Ground-state phase diagram of the Ising model on the rectangular lattice

The infinite rectangular lattice consists of the integer points (x, y), with metric R² = x² + 2y². Each site has a spin σ = ±1, and H = Σ J σᵢσⱼ, counting each pair once, with couplings labelled by symmetry class.

class | R² | example | pairs per site
1 | 1 | (0,0) to (1,0) | 1
2 | 2 | (0,0) to (0,1) | 1
3 | 3 | (0,0) to (1,1) | 2
7′ | 9 | (0,0) to (3,0) | 1

Bound the ground-state energy per site, E₀, for all real J₁, J₂, J₃ and J₇′.

With spatial averages C = ⟨σᵢσⱼ⟩, the energy per site is E = J₁C₁ + J₂C₂ + 2J₃C₃ + J₇′C₇′. An inequality that holds in every state of a small cluster can be averaged over all the cluster's symmetry images. That makes it a linear constraint on these moments in any configuration, periodic or not. Below, a, b, c, … are the values on a cluster's sites, in order, and brackets give the classes of their pairs.

On the right triangle a (0,0), b (1,0), c (0,1) [ab in class 1; ac in 2; bc in 3], ⟨(b+c−a)²⟩ = 3 − 2C₁ − 2C₂ + 2C₃ ≥ 1, as the sum is odd, so L₁ = 1 − C₁ − C₂ + C₃ ≥ 0.
On the sites of L₁, (a−b+c)² ≥ 1 gives L₂ = 1 − C₁ + C₂ − C₃ ≥ 0.
On the sites of L₁, (a+b−c)² ≥ 1 gives L₃ = 1 + C₁ − C₂ − C₃ ≥ 0.
On the sites of L₁, (a+b+c)² ≥ 1 gives L₄ = 1 + C₁ + C₂ + C₃ ≥ 0.
On the straight row a (2,0), b (1,0), c (0,0), d (−1,0) [ab, bc, cd in 1; da in 7′], one of a = b, b = c, c = d, d ≠ a must fail. Their failure rates obey 3(1 − C₁)/2 + (1 + C₇′)/2 ≥ 1, or L₅ = 2 − 3C₁ + C₇′ ≥ 0.
On a (−1,0), b (0,0), c (1,1), d (2,0) [ab in 1; bc, cd in 3; da in 7′], one of a = b, b = c, c = d, d ≠ a must fail. Their failure rates obey (1 − C₁)/2 + 2(1 − C₃)/2 + (1 + C₇′)/2 ≥ 1, or L₆ = 2 − C₁ − 2C₃ + C₇′ ≥ 0.
On a (0,0), b (−1,0), c (2,0), d (1,1) [ab in 1; cd, da in 3; bc in 7′], one of a = b, b ≠ c, c ≠ d, d ≠ a must fail. Their failure rates obey (1 − C₁)/2 + (1 + C₇′)/2 + 2(1 + C₃)/2 ≥ 1, or L₇ = 2 − C₁ + 2C₃ + C₇′ ≥ 0.
On a (0,0), b (1,1), c (2,0), d (−1,0) [da in 1; ab, bc in 3; cd in 7′], one of a = b, b = c, c = d, d ≠ a must fail. Their failure rates obey 2(1 − C₃)/2 + (1 − C₇′)/2 + (1 + C₁)/2 ≥ 1, or L₈ = 2 + C₁ − 2C₃ − C₇′ ≥ 0.
On a (2,0), b (−1,0), c (0,0), d (1,1) [bc in 1; cd, da in 3; ab in 7′], one of a = b, b ≠ c, c ≠ d, d ≠ a must fail. Their failure rates obey (1 − C₇′)/2 + (1 + C₁)/2 + 2(1 + C₃)/2 ≥ 1, or L₉ = 2 + C₁ + 2C₃ − C₇′ ≥ 0.
On the straight row a (2,0), b (−1,0), c (0,0), d (1,0) [bc, cd, da in 1; ab in 7′], one of a = b, b ≠ c, c ≠ d, d ≠ a must fail. Their failure rates obey (1 − C₇′)/2 + 3(1 + C₁)/2 ≥ 1, or L₁₀ = 2 + 3C₁ − C₇′ ≥ 0.
On a (−1,0), b (0,0), c (1,0), d (2,0), e (0,1), f (1,1), add these lines, whose means follow the arrows:
  −(ab + bc + cd + ef) → −4C₁
  −(be + cf) → −2C₂
  ae + bf + ce + df → 4C₃
  2ad → 2C₇′
Over 2⁶ states the least sum is −4, so L₁₁ = 2 − 2C₁ − C₂ + 2C₃ + C₇′ ≥ 0.
On the sites of L₁₁, add:
  −(ab + bc + cd + ef) → −4C₁
  be + cf → 2C₂
  −(ae + bf + ce + df) → −4C₃
  2ad → 2C₇′
Over 2⁶ states the least sum is −4, so L₁₂ = 2 − 2C₁ + C₂ − 2C₃ + C₇′ ≥ 0.
On the sites of L₁₁, add:
  ab + bc + cd + ef → 4C₁
  −(be + cf) → −2C₂
  −(ae + bf + ce + df) → −4C₃
  −2ad → −2C₇′
Over 2⁶ states the least sum is −4, so L₁₃ = 2 + 2C₁ − C₂ − 2C₃ − C₇′ ≥ 0.
On the sites of L₁₁, add:
  ab + bc + cd + ef → 4C₁
  be + cf → 2C₂
  ae + bf + ce + df → 4C₃
  −2ad → −2C₇′
Over 2⁶ states the least sum is −4, so L₁₄ = 2 + 2C₁ + C₂ + 2C₃ − C₇′ ≥ 0.

These, with the obvious 1 + C₇′ ≥ 0 and 1 − C₇′ ≥ 0, enclose a polytope with 12 vertices. As E is linear, its least value at a vertex bounds E₀ from below.

vertex | k with Lₖ = 0 | C₁ | C₂ | C₃ | C₇′ | E
I | 1, 2, 3, 5, 6, 8, 12, 13 | 1 | 1 | 1 | 1 | J₁ + J₂ + 2J₃ + J₇′
II | 1, 2, 4, 5, 7, 9, 11, 14 | 1 | −1 | −1 | 1 | J₁ − J₂ − 2J₃ + J₇′
III | 1, 3, 4, 7, 9, 10, 11, 14 | −1 | 1 | −1 | −1 | J₂ − J₁ − 2J₃ − J₇′
IV | 2, 3, 4, 6, 8, 10, 12, 13 | −1 | −1 | 1 | −1 | 2J₃ − J₁ − J₂ − J₇′
V | 1, 3, 9, 10, 13 | −1/3 | 1 | −1/3 | 1 | (3J₂ + 3J₇′ − J₁ − 2J₃)/3
VI | 8, 10, 13 | −1/3 | −1/3 | 1/3 | 1 | (2J₃ + 3J₇′ − J₁ − J₂)/3
VII | 1, 3, 5, 6, 11 | 1/3 | 1 | 1/3 | −1 | (J₁ + 3J₂ + 2J₃ − 3J₇′)/3
VIII | 5, 6, 12 | 1/3 | 1/3 | 1/3 | −1 | (J₁ + J₂ + 2J₃ − 3J₇′)/3
IX | 5, 7, 11 | 1/3 | −1/3 | −1/3 | −1 | (J₁ − J₂ − 2J₃ − 3J₇′)/3
X | 2, 4, 5, 7, 12 | 1/3 | −1 | −1/3 | −1 | (J₁ − 3J₂ − 2J₃ − 3J₇′)/3
XI | 9, 10, 14 | −1/3 | 1/3 | −1/3 | 1 | (J₂ + 3J₇′ − J₁ − 2J₃)/3
XII | 2, 4, 8, 10, 14 | −1/3 | −1 | 1/3 | 1 | (2J₃ + 3J₇′ − J₁ − 3J₂)/3

Periodic structures realize these:
I: σ = +1 everywhere.
II: σ = −1 only where y ≡ 0 mod 2 (2-site cell).
III: σ = −1 only where x ≡ 0 mod 2 (2-site cell).
IV: σ = −1 only where x + y ≡ 0 mod 2 (2-site cell).
V: σ = −1 only where x ≡ 0 mod 3 (3-site cell).
VI: σ = +1 only where x − y ≡ 0 mod 3 (3-site cell).
VII: σ = −1 only where x ≡ 0, 1, 2 mod 6 (6-site cell).
VIII: σ = −1 only where x − y ≡ 0, 1, 2 mod 6 (6-site cell).
IX: σ = −1 only where x − 2y ≡ 0, 1, 2 mod 6 (6-site cell).
X: σ = −1 only where x + 3y ≡ 0, 1, 2 mod 6 (6-site cell).
XI: σ = −1 only where 2x + 3y ≡ 0, 1, 4 mod 6 (6-site cell).
XII: σ = −1 only where 2x + 3y ≡ 0, 1, 2 mod 6 (6-site cell).

As all 12 are realized, the bound is always exact. A realized vertex is a ground state wherever no adjacent vertex (in brackets) is lower, for example:
X: J₁ + 3J₂ + 4J₃ + 3J₇′ ≥ 0 (I), J₁ + 3J₇′ ≥ 2J₃ (II), 3J₂ ≥ 2J₁ + 2J₃ (III), 2J₃ ≥ J₁ (IV), J₂ + J₃ ≥ 0 (VIII), J₂ ≥ 0 (IX).
XI: J₁ ≥ J₂ + J₃ (II), J₂ ≥ J₁ + 2J₃ + 3J₇′ (III), J₂ ≥ 0 (V), J₃ ≥ J₂ (XII).
XII: 2J₁ + 3J₂ + 2J₃ ≥ 0 (I), J₁ ≥ 2J₃ (II), 3J₂ ≥ J₁ + 4J₃ + 3J₇′ (III), 2J₃ ≥ J₁ + 3J₇′ (IV), J₂ ≥ 0 (VI), J₂ ≥ J₃ (XI).

The last table starts from the box in which each moment has its own range, and admits the Lₖ by cluster size. It counts the region's vertices and those that a structure realizes. The searches whose results were kept took 0.4 s.

inequalities | vertices | realized | relative volume
none | 16 | 4 | 4.26
up to 3 sites | 8 | 4 | 1.42
up to 4 sites | 12 | 8 | 1.05
up to 6 sites | 12 | 12 | 1.00